Which of P, Q, G, T1 and T2 are needed: 9 electrons in 6 orbitals of the aminoxyl radical with its N–O bond stretched to 2.00 Å

The aminoxyl radical (H₂NO, SMILES N[O]), with its N–O bond stretched from 1.28 to 2.00 Å. Its heavy atoms lie in the xy plane. We keep 9 electrons in 6 localized ROHF/6-31G* orbitals of the doublet, and freeze the other 8. Filled in the mean field: 1 = s(O), 2 = pz(O), 3 = σ(N–O), 4 = sp(N). Half filled: 5 = p(O). Empty: 6 = σ*(N–O).

H = Σ h_pq E_pq + ½ Σ (pq|rs)(E_pq E_rs − δ_qr E_ps), where E_pq = a_p†a_q + b_p†b_q, and a and b annihilate up and down electrons. Our bounds are for this finite model, defined by these rounded integrals, with h_pq = h_qp, (pq|rs) = (qp|rs) = (rs|pq) and all others zero. Repulsion integrals under 4 were replaced by their mean field. All energies are in millihartree.
h11 = −5551, h22 = −4934, h33 = −4350, h44 = −3219, h55 = −4984, h66 = −4112, h13 = −223, h14 = −12, h15 = −18, h16 = 126, h34 = −101, h35 = 5, h36 = 739, h45 = −170, h46 = −118, h56 = 36
(11|11) = 810, (11|22) = 768, (11|33) = 525, (11|44) = 246, (11|55) = 778, (11|66) = 504, (22|22) = 799, (22|33) = 514, (22|44) = 253, (22|55) = 729, (22|66) = 490, (33|33) = 542, (33|44) = 412, (33|55) = 520, (33|66) = 543, (44|44) = 690, (44|55) = 259, (44|66) = 489, (55|55) = 822, (55|66) = 498, (66|66) = 592
(12|12) = 155, (13|13) = 72, (15|15) = 156, (16|16) = 69, (23|23) = 23, (25|25) = 40, (26|26) = 20, (34|34) = 20, (35|35) = 23, (36|36) = 212, (45|45) = 8, (46|46) = 28, (56|56) = 21
(11|13) = −22, (11|16) = 25, (11|34) = 6, (11|35) = −4, (11|36) = −231, (11|45) = 42, (11|46) = 15, (11|56) = −8, (22|13) = 12, (22|16) = −9, (22|34) = 7, (22|35) = −4, (22|36) = −211, (22|45) = 39, (22|46) = 15, (22|56) = −8, (33|13) = 43, (33|16) = −41, (33|34) = 12, (33|36) = −43, (33|45) = 10, (33|46) = 17, (44|13) = 20, (44|14) = −4, (44|15) = 9, (44|16) = −33, (44|34) = 12, (44|35) = 8, (44|36) = 162, (44|45) = −42, (44|46) = 11, (55|13) = 11, (55|16) = −9, (55|34) = 7, (55|35) = −4, (55|36) = −214, (55|45) = 45, (55|46) = 14, (55|56) = −9, (66|13) = 28, (66|16) = −35, (66|34) = 10, (66|36) = 12, (66|46) = 15
(12|23) = 14, (12|26) = −13, (13|16) = −69, (13|36) = −4, (14|15) = 12, (15|34) = 7, (15|35) = 13, (15|56) = −13, (16|36) = −7, (23|26) = −21, (34|35) = 4, (34|46) = 22, (34|56) = −5, (35|36) = 4, (35|56) = −21, (36|45) = −33, (36|56) = 6

We want the energy E of the lowest doublet to within 1. In which order should the standard conditions be added, and which make others redundant? The variational 2-RDM (two-electron reduced density matrix) lower bound, or bootstrap, is a semidefinite program. Its unknowns are the one- and two-body moments (expectation values), and it minimizes ⟨H⟩ under conditions that the true state meets. The moments that it finds, the minimizer, need not be those of any state. They can be taken real, and averaged over spin rotations and the changes of orbitals' signs that leave H unchanged. For an open shell, averaging over rotations makes the program smaller but the bound weaker. They obey the sum rules ⟨N⟩ = 9, ⟨E_pq N⟩ = 9⟨E_pq⟩ and ⟨S²⟩ = ¾. The usual conditions are ⟨O†O⟩ ≥ 0 for every O that removes two electrons (the P condition), adds two (Q) or moves one (G), and each splits into a singlet and a triplet block by the spin of O. We start with P alone. We leave aside doublet T2, which is by far the largest block. At each step we try several further conditions, and keep the cheapest that meets the target, or else the cheapest that gains at least nine tenths as much as the best.

For orbital 1, say, α1 = a1†a1, β1 = b1†b1, α1′ = 1 − α1, n1 = E11, m1 = 2 − n1, q1 = n1 − 1, S1 is its spin, and z1, s1 and d1 project on zero, single and double occupation. A configuration lists the number of electrons in each orbital. The upper bound comes from a trial state, here the lowest doublet eigenvector, at −23658.342. Its main configurations, with their weights rounded down, are 222210 82.4%, 220212 8.6%, 221211 3.0%, 222120 1.9%, 221121 1.9%, 222111 0.49%. Numbers are computed in floating point unless they are called proved. Proved bounds are rounded outwards. Unproved energies and gains can be off by 1 in their last digit, as we round them so that they add up. Working uses the printed numbers, an expectation value given without working uses the unrounded moments, and a 0 may be a small number rounded.

Step 1. P alone gives −30873.951, which leaves a gap of 7215.609. We show a few of the moments, rounded, in units of 10⁻³. We mostly pick ones that differ a lot from the trial state's, or that a test below depends on.
moment | meaning | trial state | minimizer
m1 | holes in s(O) | 5 | −2403
m1m4 | holes in s(O) times holes in sp(N) | 1 | 9385
m3m4 | holes in σ(N–O) times holes in sp(N) | 25 | −3308
S1·S4 | spin correlation of s(O) and sp(N) | 0 | −1993
E43 | an electron from σ(N–O) to sp(N) | 44 | 1688
E63 | an electron from σ(N–O) to σ*(N–O) | 89 | 979
E63m4 | an electron from σ(N–O) to σ*(N–O), times holes in sp(N) | 37 | 1965
Against the trial state, the minimizer changes the terms of H that move no electrons by −5124.86. Among the others, it saves most on moving an electron from σ(N–O) to σ*(N–O) (−1716.47).

To find the numbered tests, we scan thousands of simple inequalities at the minimizer, and pick a few that it breaks, favouring short ones with a large estimated gain.

(1) This tests the amplitude for moving an electron from σ(N–O) to σ*(N–O) with the Q operators u = a3†b4† and v = b4†a6†.
⟨u†u⟩ = ⟨α3′β4′⟩ = ⟨¼ m3m4 − ⅓ S3·S4⟩ = ¼(−3308) − ⅓(0) = −827, which is already impossible
⟨v†v⟩ = ⟨β4′α6′⟩ = ⟨½ m4 − ¼ m4n6 − ⅓ S4·S6⟩ = ½(−430) − ¼(1720) − ⅓(0) = −645, which is already impossible
⟨u†v⟩ = ⟨a6†a3β4′⟩ = ⟨⅓ E63m4 − ⅙ E64E43⟩ = ⅓(1965) − ⅙(981) = 491.5
For O = u − v, ⟨O†O⟩ = −827 + (−645) − 2(491.5) = −2455, which is impossible. The trial state gives 3.1.

(2) This tests a diagonal element of G on s(O), with u = α1′.
⟨u†u⟩ = ⟨α1′⟩ = ⟨½ m1⟩ = ½(−2403) = −1201.5, which is impossible. The trial state gives 2.7.

Erdahl's T1 condition is ⟨O†O + OO†⟩ ≥ 0 for any sum O of products of three annihilators. The three-body terms cancel. T2 is like T1, but for products of a creator followed by two annihilators. Doublet or quartet limits O to that spin.
A condition's cost is its number of Lagrange multipliers: one for an equation or inequality, and r(r + 1)/2 for each spin block with r rows, which makes 2034 for P, Q and G. Its least eigenvalue is that of its matrix at the current minimizer, in the moments' units, with a row for each distinct product of operators. Its gain is the rise in the bound when we add it and solve again.
condition | cost | least eigenvalue | gain
singlet Q | 231 | −3471 | 4956.212
triplet Q | 120 | −1370 | 3004.735
singlet G | 666 | −15564 | 6659.151
triplet G | 666 | −7771 | 5259.624
doublet T1 | 2485 | −3484 | 5122.203
quartet T1 | 210 | −1373 | 1974.696
quartet T2 | 4095 | −7776 | 6717.470
We keep singlet G, and the gap falls to 556.458.

Step 2.
moment | meaning | trial state | minimizer
m1 | holes in s(O) | 5 | −1042
z1 | s(O) empty | 1 | 1098
m1m2 | holes in s(O) times holes in pz(O) | 0 | −947
m1m3 | holes in s(O) times holes in σ(N–O) | 3 | −745
E31 | an electron from s(O) to σ(N–O) | 30 | 430

(3) X = α1′ + α2′ + α3′ takes integer values, so X(X − 1) ≥ 0.
⟨½X(X − 1)⟩ = ⟨α1′α2′ + α1′α3′ + α2′α3′⟩ = −363 + (−360) + 200 = −523, which is impossible. The trial state gives 0.

(4) This tests the amplitude for moving an electron from s(O) to σ(N–O) with the G operators u = α1′ and v = a3†a1.
⟨u†u⟩ = ⟨α1′⟩ = ⟨½ m1⟩ = ½(−1042) = −521, which is already impossible
⟨v†v⟩ = ⟨α1α3′⟩ = ⟨½ m3 − ¼ m1m3 − ⅓ S1·S3⟩ = ½(646) − ¼(−745) − ⅓(−523) ≈ 684
⟨u†v⟩ = ⟨a3†a1⟩ = ⟨½ E31⟩ = ½(430) = 215
For O = 3u − v, ⟨O†O⟩ = 9(−521) + 684 − 6(215) = −5295, which is impossible. The trial state gives 53.

condition | cost | least eigenvalue | gain
singlet Q | 231 | −226 | 185.343
triplet Q | 120 | −409 | 433.010
triplet G | 666 | −1934 | 432.331
doublet T1 | 2485 | −83 | 25.090
quartet T1 | 210 | 115 | 0.000
quartet T2 | 4095 | −2189 | 476.684
The last addition has cut the gain of doublet T1 from 5122.203 to 25.090. We keep triplet Q, and the gap falls to 123.448.

Step 3.
moment | meaning | trial state | minimizer
m2 | holes in pz(O) | 1 | 415
q5 | excess electrons in p(O) | 43 | 517
z2 | pz(O) empty | 1 | −111
m1q5 | holes in s(O) times excess electrons in p(O) | 1 | 27
E63 | an electron from σ(N–O) to σ*(N–O) | 89 | 123

(5) This tests a diagonal element of Q on pz(O), with u = a2†b2†.
⟨u†u⟩ = ⟨α2′β2′⟩ = ⟨z2⟩ = −111, which is impossible. The trial state gives 0.5.

(6) This tests a diagonal element of T2 on s(O) and p(O), with u = b1†a5b5, writing (u,v) for ⟨u†v + vu†⟩.
(u,u) = ⟨β1′α5β5 + β1α5′β5′⟩ = ⟨½ − ½ q5 − ½ s5 + ½ m1q5⟩ = 500 − ½(517) − ½(687) + ½(27) = −88.5, which is impossible. The trial state gives 1.4.

condition | cost | least eigenvalue | gain
singlet Q | 231 | −352 | 114.557
triplet G | 666 | −146 | 17.703
doublet T1 | 2485 | −317 | 21.913
quartet T1 | 210 | −1.0 | 0.000
quartet T2 | 4095 | −207 | 47.745
We keep singlet Q, and the gap falls to 8.891.

Step 4. The unit is now 10⁻⁴.
moment | meaning | trial state | minimizer
m4 | holes in sp(N) | 524 | 840
q5n6 | excess electrons in p(O) times electrons in σ*(N–O) | 231 | 474
S3·S6 | spin correlation of σ(N–O) and σ*(N–O) | −100 | −293
E63 | an electron from σ(N–O) to σ*(N–O) | 889 | 811
E53E65 | electrons from σ(N–O) to p(O) and from p(O) to σ*(N–O) | 1822 | 2162
Against the trial state, the minimizer changes the terms of H that move no electrons by +17.20. Among the others, it saves most on moving an electron from σ(N–O) to σ*(N–O) (−15.88), then a pair from σ(N–O) to σ*(N–O) (−5.88).

(7) This tests the amplitude for moving an electron from σ(N–O) to σ*(N–O) with the T1 operators u = a3b5a6, v = a3b3a5 and w = a5a6b6.
(u,u) = ⟨α3β5α6 + α3′β5′α6′⟩ = ⟨¼ m3 + ¼ n6 − ¼ m3q5 − ¼ m3n6 + ¼ q5n6 − ⅓ S3·S5 + ⅓ S3·S6 − ⅓ S5·S6⟩ = 145
(v,v) = ⟨α3β3α5 + α3′β3′α5′⟩ = ⟨½ − ½ m3 + ½ q5 + z3 − ½ m3q5⟩ = 4876
(w,w) = ⟨α5α6β6 + α5′α6′β6′⟩ = ⟨½ − ½ q5 − ½ n6 + d6 + ½ q5n6⟩ = 4578
(u,v) = ⟨a6†b5†b3a5⟩ = ⟨⅙ E63 + ⅙ E63q5 + ⅓ E53E65⟩ = 937
(u,w) = ⟨−a5†b6†b5a3⟩ = ⟨−⅙ E63 − ⅙ E63q5 − ⅓ E53E65⟩ = −937
(v,w) = ⟨a6†b6†b3a3⟩ = ⟨½ E63²⟩ = −2769
For O = 7u − v + w, (O,O) = 49(145) + 4876 + 4578 − 14(937) + 14(−937) − 2(−2769) = −4139, which is impossible. The trial state gives 2923.

(8) This tests the amplitude for moving an electron from σ(N–O) to σ*(N–O) with the T2 operators u = a5†a3a6, v = b5†a3b3 and w = b5†a6b6.
(u,u) = ⟨α3α5′α6 + α3′α5α6′⟩ = ⟨¼ m3 + ¼ n6 + ¼ m3q5 − ¼ m3n6 − ¼ q5n6 − ⅓ S3·S5 + ⅓ S3·S6 − ⅓ S5·S6⟩ = 105
(v,v) = ⟨α3β3β5′ + α3′β3′β5⟩ = ⟨½ − ½ m3 − ½ q5 + z3 + ½ m3q5⟩ = 4621
(w,w) = ⟨β5′α6β6 + β5α6′β6′⟩ = ⟨½ + ½ q5 − ½ n6 + d6 − ½ q5n6⟩ = 4751
(u,v) = ⟨a6†b5†b3a5⟩ = ⟨⅙ E63 + ⅙ E63q5 + ⅓ E53E65⟩ = 937
(u,w) = ⟨−a5†b6†b5a3⟩ = ⟨−⅙ E63 − ⅙ E63q5 − ⅓ E53E65⟩ = −937
(v,w) = ⟨a6†b6†b3a3⟩ = ⟨½ E63²⟩ = −2769
For O = 8u − v + w, (O,O) = 64(105) + 4621 + 4751 − 16(937) + 16(−937) − 2(−2769) = −8354, which is impossible. The trial state gives 3734.

condition | cost | least eigenvalue | gain
triplet G | 666 | −85 | 0.776
doublet T1 | 2485 | −249 | 1.357
quartet T1 | 210 | 5.8 | 0.000
quartet T2 | 4095 | −225 | 3.990
We keep quartet T2, and the gap falls to 4.901.

Step 5.
moment | meaning | trial state | minimizer
m4 | holes in sp(N) | 524 | 980
q5 | excess electrons in p(O) | 431 | 806
s5 | p(O) singly occupied | 9551 | 9155
E63 | an electron from σ(N–O) to σ*(N–O) | 889 | 974
E63E54 | electrons from σ(N–O) to σ*(N–O) and from sp(N) to p(O) | 1802 | 2614

condition | cost | least eigenvalue | gain
triplet G | 666 | −1.0 | 0.010
doublet T1 | 2485 | −152 | 0.515
quartet T1 | 210 | 72 | 0.000
We keep doublet T1, and the gap falls to 4.386.

We stop here, at our limit of five steps.

The bound falls short of the target.

T2′ extends T2 by letting each of its two squares add its own single annihilators, on any of the same orbitals, to O.
We are left with singlet P, triplet P, singlet G, triplet Q, singlet Q, quartet T2 and doublet T1, which cost 7948 and leave 4.386. For comparison, P, Q and G leave 8.115, and all nine blocks leave 4.384. Adding all of T2′ to those, at a cost of 30201, would leave 0.919.

For the member of the multiplet with Sz = S, which S₊ annihilates, instead of the average over rotations, P, Q and G alone would cost 5772 and leave an energy gap of 3.089.

For the conditions that we kept, the Lagrange multipliers write H as a constant plus terms with nonnegative expectation values (a sum-of-squares certificate, too long to print). Rounding them and the trial state, checking in exact arithmetic and rounding the result outwards proves −23662.728 ≤ E ≤ −23658.342.
Evaluating the certificate in the trial state shows where the remaining gap is, rounded so as to add up: 2.009 in singlet G, 0.095 in triplet Q, 0.820 in singlet Q, 1.107 in quartet T2 and 0.355 in doublet T1. The other conditions have under 0.001 each.